Three spinless fermions in a quartic double well, in one dimension

Three spinless fermions (ħ = m = 1) move in the continuum on the whole line, in the potential v(x) = 0.05x⁴ − 0.2x². They have the softened dipolar repulsion w(r) = 2/(r² + 0.5625)^(3/2). E is the lowest level, and E′ the second level.

Bounds, including those on v, orbital energies and Onsager's cost, are rounded outwards (lower ones down, upper ones up). Gaps come from the printed numbers.

Cutting the line at ±5 with Neumann conditions can only lower E, and v ≥ 26.250 outside. With one, two or three particles out there, their repulsion dropped and the rest bounded as below, the energy is at least 0.723 + 26.250 = 26.973, 0.051 + 2 × 26.250 = 52.551 or 3 × 26.250 = 78.750. So a lower bound for |x| < 5 holds on the whole line, up to 26.973.

Inside the cuts, orbitals 1 to 6 have energies of at least 0.051, 0.437, 1.156, 1.992, 2.941, 3.983. Dropping w gives E ≥ 0.051 + 0.437 + 1.156 = 1.644.

Onsager: w is positive definite, so the three particles with countercharges 0.6, 0.7 and 0.6 at −2, 0 and 2 have energy ≥ 0, self-terms included. In place of their repulsion, v gains 0.6w(|x + 2|) + 0.7w(|x|) + 0.6w(|x − 2|), at a cost of ½(3 + 0.6² + 0.7² + 0.6²)w(0) + 0.84w(2) + 0.36w(4) ≤ 10.163. The new levels inside the cuts give E ≥ 2.145 + 2.394 + 3.458 − 10.163 = −2.166, worse than dropping w.

A preliminary trial state gives E ≤ 2.71. Bazley's inequality w ≥ P[P(w + c)⁻¹P]⁻¹P − c holds for any projection P and shift c > 0. If P keeps the orbital products with energy under the cutoff 2.71 + 3c, all others stay at or above 2.71, and a finite matrix gives the bound. Projected singly, the pairs in the orbitals (1,2,3), even or odd under exchange, would trade means for harmonic means:
pair | number | ⟨w⟩ | 1/⟨1/(w + 0.2)⟩ − 0.2
(1,2) odd | 1 | 1.158 − 0.849 ≈ 0.309 | 0.163
(1,3) odd | 1 | 1.097 − 0.611 ≈ 0.486 | 0.251
(2,3) odd | 1 | 1.047 − 0.579 ≈ 0.468 | 0.162
First order is about 1.644 + 0.309 + 0.486 + 0.468 ≈ 2.907. The cutoff 3.31 keeps three states and gives 2.440. The best trial state's main configurations in the first eight orbitals have these uncertified weights.
orbitals | energy | in that matrix's lowest state | in the best trial state
(1,2,3) | 0.051 + 0.437 + 1.156 = 1.644 | 0.9776 | 0.9206
(1,3,4) | 0.051 + 1.156 + 1.992 = 3.199 | 0.0224 | 0.0541
(1,2,5) | 0.051 + 0.437 + 2.941 = 3.429 | left out | 0.0126
(2,3,5) | 0.437 + 1.156 + 2.941 = 4.534 | left out | 0.0031
(3,4,5) | 1.156 + 1.992 + 2.941 = 6.089 | left out | 0.0028
(2,4,6) | 0.437 + 1.992 + 3.983 = 6.412 | left out | 0.0016
(1,4,5) | 0.051 + 1.992 + 2.941 = 4.984 | left out | 0.0015
all others | – | under 0.0005 | 0.0037

Rayleigh–Ritz with walls at ±5 gives upper bounds, and gaps are relative to w's effect, 1.06.
c | cutoff | Neumann states | lower | upper | gap | time
0.2 | 3.31 | 3 | 2.44 | 2.80 | 34% | 50 ms
0.7 | 4.81 | 8 | 2.59 | 2.76 | 16% | 40 ms
1.5 | 7.21 | 22 | 2.673 | 2.715 | 4.0% | 50 ms
3 | 11.71 | 65 | 2.6941 | 2.7021 | 0.75% | 50 ms
7 | 23.71 | 324 | 2.69918 | 2.69970 | 0.049% | 0.14 s
15 | 47.71 | 1526 | 2.699523 | 2.699538 | 0.0014% | 2.0 s
So 2.699523 ≤ E ≤ 2.699538. The trial state has ⟨Σw⟩ ≈ 0.890 and largest natural occupations 0.997, 0.993, 0.991, 0.008.

The same method encloses the other states.
state | bound without w (inside the cuts) | main orbitals and weight | lower | upper | minus E
second level | 2.480 | (1,2,4), 91% | 3.654500 | 3.654520 | [0.954962, 0.954997]
third level | 3.199 | (1,3,4), 80% | 4.47427 | 4.47445 | [1.774732, 1.774927]

Other repulsions give:
w | E | E′ − E
0.2/(r² + 0.5625)^(3/2) | [1.76978, 1.76980] | [0.84953, 0.84957]
0.5/(r² + 0.5625)^(3/2) | [1.94613, 1.94617] | [0.86989, 0.86998]
1/(r² + 0.5625)^(3/2) | [2.21867, 2.21875] | [0.90100, 0.90118]
3/(r² + 0.5625)^(3/2) | [3.11572, 3.11580] | [0.99972, 1.00039]